# A lower bound for every wave function made of electron pairs in fixed orbitals: one C–H σ bond and one C–Se σ bond of methaneselenol with its C–H5 bond stretched to 2.30 Å

Methaneselenol (CH₄Se, SMILES C[SeH]), with its C–H5 bond stretched from 1.09 to 2.30 Å. Bond lengths in Å: C–Se 1.96. We keep 4 electrons in 4 localized RHF/def2-SVP orbitals, and freeze the other 40. Filled in the mean field: 1 = σ(C–Se), 2 = σ(C–H5). Empty: 3 = σ*(C–Se), 4 = σ*(C–H5). Only h_pp and the Coulomb and exchange integrals are kept, as no others matter below.

H = Σ h_pq E_pq + ½ Σ (pq|rs) (E_pq E_rs − δ_qr E_ps), where E_pq = a†_p↑ a_q↑ + a†_p↓ a_q↓. It is defined by these rounded integrals, in units of 10 millihartree, with h_pq = h_qp and (pq|rs) = (qp|rs) = (rs|pq). Any others are zero.
h11 = −181, h22 = −134, h33 = −113, h44 = −128
(11|11) = 58, (11|22) = 29, (11|33) = 48, (11|44) = 34, (22|22) = 42, (22|33) = 27, (22|44) = 42, (33|33) = 45, (33|44) = 33, (44|44) = 46
(12|12) = 1, (13|13) = 12, (14|14) = 2, (23|23) = 1, (24|24) = 16, (34|34) = 2

Proved bounds are rounded outwards, the gaps between them come from the printed numbers, and a number after “at most” is rounded up. Means, estimates and other approximate numbers below are rounded one at a time, so a list of them can miss its exact total in the last digit, and one that shows as zero may just be small.

Let E be the lowest energy of 4 electrons among states in which each of these orbitals is either empty or doubly occupied (seniority zero). They include perfect pairing, the antisymmetrized geminal power and pair coupled cluster in these orbitals, so a lower bound on E limits the expectation value of H in any of those wave functions.

## Pairs as hard-core bosons

Let b_p = a_p↓ a_p↑ and N_p = b_p†b_p, which is 0 or 1. The b of different orbitals commute, and b_p b_p† = 1 − N_p. On these states
H = Σ_p (2 h_pp + (pp|pp)) N_p + Σ_{p<q} (4 (pp|qq) − 2 K_pq) N_p N_q + Σ_{p<q} K_pq (b_p†b_q + b_q†b_p),
with K_pq = (pq|pq). Count departures from the mean-field state Φ by x_i = 1 − N_i for its filled orbitals and x_a = N_a for its empty ones. Then the first two sums are
D = −416 + 190 x1 + 112 x2 + 93 x3 + 58 x4 + 114 x1x2 − 168 x1x3 − 132 x1x4 − 106 x2x3 − 136 x2x4 + 128 x3x4

## A trial state

Moving a pair from i to a raises D by some Δ. If that were the only excitation, it would have the amplitude −t, with t = K/(Δ/2 + √(Δ²/4 + K²)), and would lower the energy by K t. These are the main ones.

| i → a | K | Δ | t | K t |
| --- | --- | --- | --- | --- |
| 1 → 3 | 12 | 115 | 0.103 | 1.24 |
| 1 → 4 | 2 | 116 | 0.017 | 0.03 |
| 2 → 3 | 1 | 99 | 0.010 | 0.01 |
| 2 → 4 | 16 | 34 | 0.397 | 6.35 |

Tuning the amplitudes numerically for the lowest energy gives
ψ = exp(−0.1 b3†b1 − 0.01 b4†b1 − 0.4 b4†b2) Φ.
Summing exactly over its 5 configurations gives ⟨x⟩ ≈ (0.010, 0.138, 0.010, 0.138). D has the mean −410.156 and the hops −13.434, both rounded up, so E ≤ −423.59.

## A nearly linear bound on D

The squares will need a positive multiple of each x, so first get rid of most of D's products. They are large, but they are nearly those of the square of the total charge. With y_i = −x_i and y_a = x_a, the sum Σ y is zero, so we may subtract (Σ λ_p y_p)(Σ y). That takes λ_p + λ_q from the coefficient of each y_p y_q, and λ_p from that of x_p, as x² = x. If every y_p y_q had the same coefficient, taking each λ to be half of it would remove them all. In general we tune the λ numerically for the best final bound, together with the bounds on the products that remain. That tuning allows the square of any combination of the b, or of the b†, and not only the simpler squares in the next section. Tuning the λ, with general squares and nothing rounded, reaches a lower bound of about −423.60 (computed, not proved). With
λ = (72, 42, 65, 63),
D = −416 + 118 x1 + 70 x2 + 28 x3 − 5 x4 − 31 x1x3 + 3 x1x4 + x2x3 − 31 x2x4
Keep each positive product k_ia x_i x_a whose filled and empty orbitals are joined by a hop, and drop the other positive products. Bound each negative one by its own x, using x_p (1 − x_q) ≥ 0:
−31 x1x3 ≥ −31 x3, −31 x2x4 ≥ −31 x2
That leaves
D ≥ −416 + 118 x1 + 39 x2 − 3 x3 − 5 x4 + 3 x1x4 + x2x3

## Squares that vanish to first order

To first order in its amplitudes, a state like ψ is annihilated by B_i = b_i† + Σ_a t_ia b_a† and by B_a = b_a + Σ_i t_ia b_i. Subtract Σ z_p B_p†B_p from H. Subtract the square of b_i†b_a + t_ia too, with the weight k_ia, which uses up a kept product and costs k_ia t_ia². That removes the hop between i and a exactly if t_ia = K_ia/(z_i + z_a + k_ia). The squares of the B also contain z_p x_p + r_p (1 − x_p), where r_p = Σ_q z_q t_pq², which we round up, and the r are what lowers the bound. A hop c between two filled or two empty orbitals becomes a square when |c| (x_p + x_q) is added, so that is taken from the x too. The z should be as large as all this allows. Subtracting μ Σ y trades the filled orbitals' coefficients against the empty ones'. The numerically tuned value μ = −23 leaves room for
z = (94.3, 18.6, 19.4, 19.6)
B1 = b1† + (12/113.7) b3† + (2/116.9) b4†
B2 = b2† + (1/39) b3† + (16/38.2) b4†
B3 = b3 + (12/113.7) b1 + (1/39) b2
B4 = b4 + (2/116.9) b1 + (16/38.2) b2

The squares' cross terms also change the hops between two filled or two empty orbitals, to c = K_pq − Σ_s z_s t_ps t_qs. The table below adds up their unrounded sizes for each orbital, and rounds up. The c are about
0.81 for 1–2, 1.63 for 3–4

| orbital | coefficient of x, with μ | z | r | sizes of its leftover hops | what is left |
| --- | --- | --- | --- | --- | --- |
| 1 | 95 | 94.3 | 0.222 | 0.81 | 0.112 |
| 2 | 16 | 18.6 | 3.452 | 0.81 | 0.042 |
| 3 | 20 | 19.4 | 1.063 | 1.63 | 0.033 |
| 4 | 18 | 19.6 | 3.291 | 1.63 | 0.061 |

No leftover is negative. The terms k t² add up to at most 0.002. Hence E ≥ −416 − 0.222 − 3.452 − 1.063 − 3.291 − 0.002 = −424.03.

The lower bound is at most 0.44 below the upper bound. Evaluating each nonnegative part in ψ shows where that slack lies.

| part | slack |
| --- | --- |
| the squares for the filled orbitals | 0.03 |
| the squares for the empty orbitals | 0.02 |
| the squares for the leftover hops | 0.37 |
| the squares of the b_i†b_a + t | 0.01 |
| the products that were dropped or bounded | 0.00 |
| the leftover terms in x, and rounding | 0.02 |
| rounding of the total and of the rows above | −0.01 |

## Putting the other hops to work

A hop K between two filled or two empty orbitals was paid for by the plain square of b_p + b_q or its adjoint, which doesn't vanish on ψ. Use the square of B_p + B_q instead. It pays for part of the main hops as well, and should win back up to about K Σ_s (t_ps + t_qs)².

| hop | K | estimated gain |
| --- | --- | --- |
| 1–2 | 1 | 0.21 |
| 3–4 | 2 | 0.43 |

Do this for 1–2 and 3–4. So subtract Σ Z_pq B_p†B_q, where the matrix Z has z on its diagonal and these K off it, and is positive definite. The amplitudes must now solve Σ_j Z_ij t_ja + Σ_b t_ib Z_ba + k_ia t_ia = K_ia, and r_p = Σ t_pq Z_qs t_sp. With μ = −22, take
z = (96, 19.9, 19.8, 20)
B1 = b1† + 0.1034 b3† + 0.0117 b4†
B2 = b2† + 0.0023 b3† + 0.4006 b4†
B3 = b3 + 0.1034 b1 + 0.0023 b2
B4 = b4 + 0.0117 b1 + 0.4006 b2

The squares' cross terms also change the hops between two filled or two empty orbitals, to c = K_pq − Z_pq − Σ t_ps Z_su t_uq. The table below adds up their unrounded sizes for each orbital, and rounds up. The c are about
−0.18 for 1–2, −0.18 for 3–4

| orbital | coefficient of x, with μ | z | r | sizes of its leftover hops | what is left |
| --- | --- | --- | --- | --- | --- |
| 1 | 96 | 96 | 0.22 | 0.19 | 0.03 |
| 2 | 17 | 19.9 | 3.214 | 0.19 | 0.124 |
| 3 | 19 | 19.8 | 1.027 | 0.18 | 0.047 |
| 4 | 17 | 20 | 3.217 | 0.18 | 0.037 |

No leftover is negative. Rounding the amplitudes leaves hops between filled and empty orbitals whose sizes add up to at most 0.003. The terms k t² add up to at most 0.001. Hence E ≥ −416 − 0.22 − 3.214 − 1.027 − 3.217 − 0.003 − 0.001 = −423.682.

The lower bound is at most 0.10 below the upper bound. Evaluating each nonnegative part in ψ shows where that slack lies.

| part | slack |
| --- | --- |
| the squares for the filled orbitals | 0.00 |
| the squares for the empty orbitals | 0.00 |
| the squares for the leftover hops | 0.05 |
| the squares of the b_i†b_a + t | 0.01 |
| the products that were dropped or bounded | 0.00 |
| the leftover terms in x, and rounding | 0.03 |
| rounding of the total and of the rows above | 0.01 |

## Testing a natural-orbital functional

Piris's functional PNOF7 prescribes the means of x_p x_q and b_p†b_q directly, without a wave function. Pair the orbitals as 1–3 and 2–4, and let φ_p = √(⟨x_p⟩(1 − ⟨x_p⟩)). The two orbitals of a pair are excited together, with ⟨b_i†b_a⟩ = −φ_i. Orbitals of different pairs are excited independently, and yet have ⟨b_p†b_q⟩ = −φ_p φ_q. With ⟨x⟩ = 0.014 and 0.143 for the pairs, which is near its minimum, and 0 for any other orbital, its energy is about −424.04. That is below the bound, so no paired state has these means, and some part of the proof must be negative for them.

| part | value for PNOF7 |
| --- | --- |
| the squares for the filled orbitals | −0.20 |
| the squares for the empty orbitals | −0.28 |
| the squares for the leftover hops | 0.09 |
| the squares of the b_i†b_a + t | 0.01 |
| the products that were dropped or bounded | 0.00 |
| the leftover terms in x, and rounding | 0.03 |
| rounding of the total and of the rows above | −0.01 |

## Result

So, rounding outwards, −423.69 ≤ E ≤ −423.59 is proved for this Hamiltonian. The window is 0.10 wide (about 1.0 millihartree), against the 7.59 by which the upper bound lies below the mean-field determinant. Diagonalizing in floating point gives E ≈ −423.59, which isn't part of the proof.